9 repelling beads joined by 10 springs

Classical beads a to i move in three dimensions. Each of the springs ab, ai, bc, bi, cd, de, ef, fg, fh, gh has the energy r²/2, and each of the 36 pairs of beads adds 1/r, r being their distance. Springs can cross. Enclose the lowest energy E₀.

Bounds are rounded outwards (lower ones down, upper ones up), the best c down, and energies in other dimensions up. Gaps come from the printed bounds.

For any w > 0, 1/r ≥ m(w) − wr²/2 with m = (3/2)w^(1/3), and equality at w = 1/r³. Giving each pair a weight w leaves Σ m(w) plus a quadratic form in the positions, with the matrix Ω = L − L(w), where L is the springs' graph Laplacian and L(w) that of the weights. So Ω ⪰ 0 proves E₀ ≥ Σ m(w).

Equal weights. The degrees are 2, 3, 2, 2, 2, 3, 2, 2, 2, and det(λ − L) = λ(λ − 3)³(λ² − 5λ + 3)(λ³ − 6λ² + 8λ − 1). Its lowest nonzero root, 0.1392, must cover the eigenvalue 9w of L(w), so w = 0.01546 (rounded down) and E₀ ≥ 13.45.

Paths. There are 10, 7, 6, 5, 4, 4 pairs at graph distances D = 1, 2, 3, 4, 5, 6. Try w = c/D³. By Cauchy–Schwarz a pair's r² is at most D times the sum of r² along a shortest path, so it loads each spring there by c/D², shared equally among such paths. The loads, divided by c, are
bc ef: 1 + 3/4 + 3/9 + 3/16 + 4/25 + 4/36 = 2.5419
cd de: 1 + 2/4 + 4/9 + 5/16 + 4/25 + 4/36 = 2.5281
ab bi fg fh: 1 + 1/4 + 1/9 + 1/16 + 1/25 + 2/36 = 1.5192
ai gh: 1
Loads up to 1 keep Ω ⪰ 0, so c ≈ 0.3934. The unrounded c gives m ≈ 1.0991, 0.5495, 0.3664, 0.2748, 0.2198, 0.1832 and E₀ ≥ 20.02. Testing Ω directly allows c = 0.432, for 20.65.

Free weights. E is convex in the Gram matrix of the beads, so its minimum in 8 dimensions is easy to find, and its unrounded distances give the best w, here rounded down.
pairs | D | r | w | m
ab bi fg fh | 1 | 1.133 | 0.687 | 1.3236
ai gh | 1 | 0.967 | 1.1 | 1.5484
bc ef | 1 | 1.409 | 0.357 | 1.0641
cd de | 1 | 1.377 | 0.383 | 1.0893
ac ci eg eh | 2 | 2.481 | 0.0654 | 0.6043
bd df | 2 | 2.785 | 0.0462 | 0.5382
ce | 2 | 2.753 | 0.0479 | 0.5448
ad dg dh di | 3 | 3.841 | 0.0176 | 0.3902
be cf | 3 | 4.162 | 0.0138 | 0.3598
ae cg ch ei | 4 | 5.209 | 0.00707 | 0.2879
bf | 4 | 5.571 | 0.00578 | 0.2692
af bg bh fi | 5 | 6.613 | 0.00345 | 0.2267
ag ah gi hi | 6 | 7.651 | 0.00223 | 0.1960
Ω has the diagonal 0.115, 1.196, 1.053, 1.071, 1.053, 1.196, 0.115, 0.115, 0.115, and exact elimination finds only the positive pivots 0.115, 0.345, 0.389, 0.399, 0.370, 0.372, 0.008, 0.0003. So E₀ ≥ 22.128. Weights of 14 digits (<0.01 s) give 22.144007, and with the best of 150 descents in 3D,
22.144007 ≤ E₀ ≤ 22.144008.

Relative to the upper bound, the gap is 39% with equal weights, 9.6% with paths, 6.7% with the best c and under 0.0001% with free weights. The relaxed optimum spans 3 dimensions (numerically), with Σx² = 77.4, 0.467, 0.467 along its principal axes. The best energies found in 1D (30.1165) and in 2D (22.1441) obey the same bound.